A Delsarte–Yudin test of an eigenspace embedding of the block graph of a Steiner system S(2, 5, 61) as a ground state of 1/r⁴ on S¹²¹

N = 183 classical particles lie on the unit sphere in ℝ¹²², and r is the chord between two. The energy E sums 1/r⁴ over all 16653 pairs, and E₀ is its minimum. The candidate is the vertices of the block graph of a Steiner system S(2, 5, 61), which is distance-regular with intersection array {70, 40; 1, 25}, projected on the eigenspace −5 of its adjacency matrix and normalized.

Bounds are rounded outwards (lower ones down, upper ones up). Unlike other decimals, differences from a bound (also as percentages) use its printed value.

A vertex has 70, 112 others at graph distances 1, 2. The eigenvalue equation for the inner products t_i at distance i reads 70t₁ = −5, 1 + 29t₁ + 40t₂ = −5t₁, so they are −1/14, 1/28. Their squares sum to 3/2 over all vertices, which confirms the dimension 183/(3/2) = 122.

With t = x·y = 1 − r²/2, a pair has f(t) = 1/(2 − 2t)². The zonal polynomials of S¹²¹ are P₁ = t, P₂ = (122t² − 1)/121, P₃ = (124t³ − 3t)/121, … Decimals are calculated from unrounded values, and then rounded.
t | partners n | f | P₂ | P₃
−1/14 | 70 | 49/225 | −37/11858 | 58/41503
1/28 | 112 | 196/729 | −331/47432 | −557/664048
So E/N = ½ Σ n f = 82663/3645. The candidate's structure factors S_k = 1 + Σ n P_k are S₁ = 0, S₂ = 0, S₃ = 5952/5929, so it's a 2-design. Any configuration's S_k are sums of squares, and for h = Σ c_k P_k,
2E/N = 183c₀ − h(1) + Σ n (f − h) + Σ_(k≥1) c_k S_k.
A bound needs h ≤ f and c₁, c₂, … ≥ 0.

Interpolating f at its own −1/14, −1/14, 1/28, 1/28 gives Newton coefficients 49/225, 1372/3375, 537824/820125, 0.922954, and h = 0.256178 + 0.522531 P₁ + 0.748485 P₂ + 0.900624 P₃. It proves E₀/N ≥ 22.226, and misses the candidate by (c₃S₃)/2 ≈ 0.452.

In an ideal 2-design, the 182 partners would have Σt = −1, Σt² = 1/2. Radau quadrature puts them at −1 and the root of 362t + 1, that is at −1, −0.0028, with weights 0.5, 181.5. Let h touch f nearby. The divided differences of f at −1, 0, 0 are
order 0: 1/16, 1/4, 1/4
order 1: 3/16, 1/2
order 2: 5/16
Newton's products expand as
t + 1 = 1 + P₁
(t + 1)t = 1/122 + P₁ + (121/122) P₂
So h = 493/1952 + (1/2) P₁ + (605/1952) P₂. The slack f − h = (1/16)(t + 1)t²(7 − 5t)/(1 − t)² is nonnegative on [−1, 1). Hence E₀/N ≥ (183c₀ − h(1))/2 = (183 × 493/1952 − 17/16)/2, and
22.578 ≤ E₀/N ≤ 22.679.

These bounds differ by 0.101, which is 15% of the 0.655 saved over random positions. Of the slack, 66.2% comes from t = −1/14 and 33.8% from t = 1/28.

Lower degrees give 22.50 (degree 1, contacts at −0.005).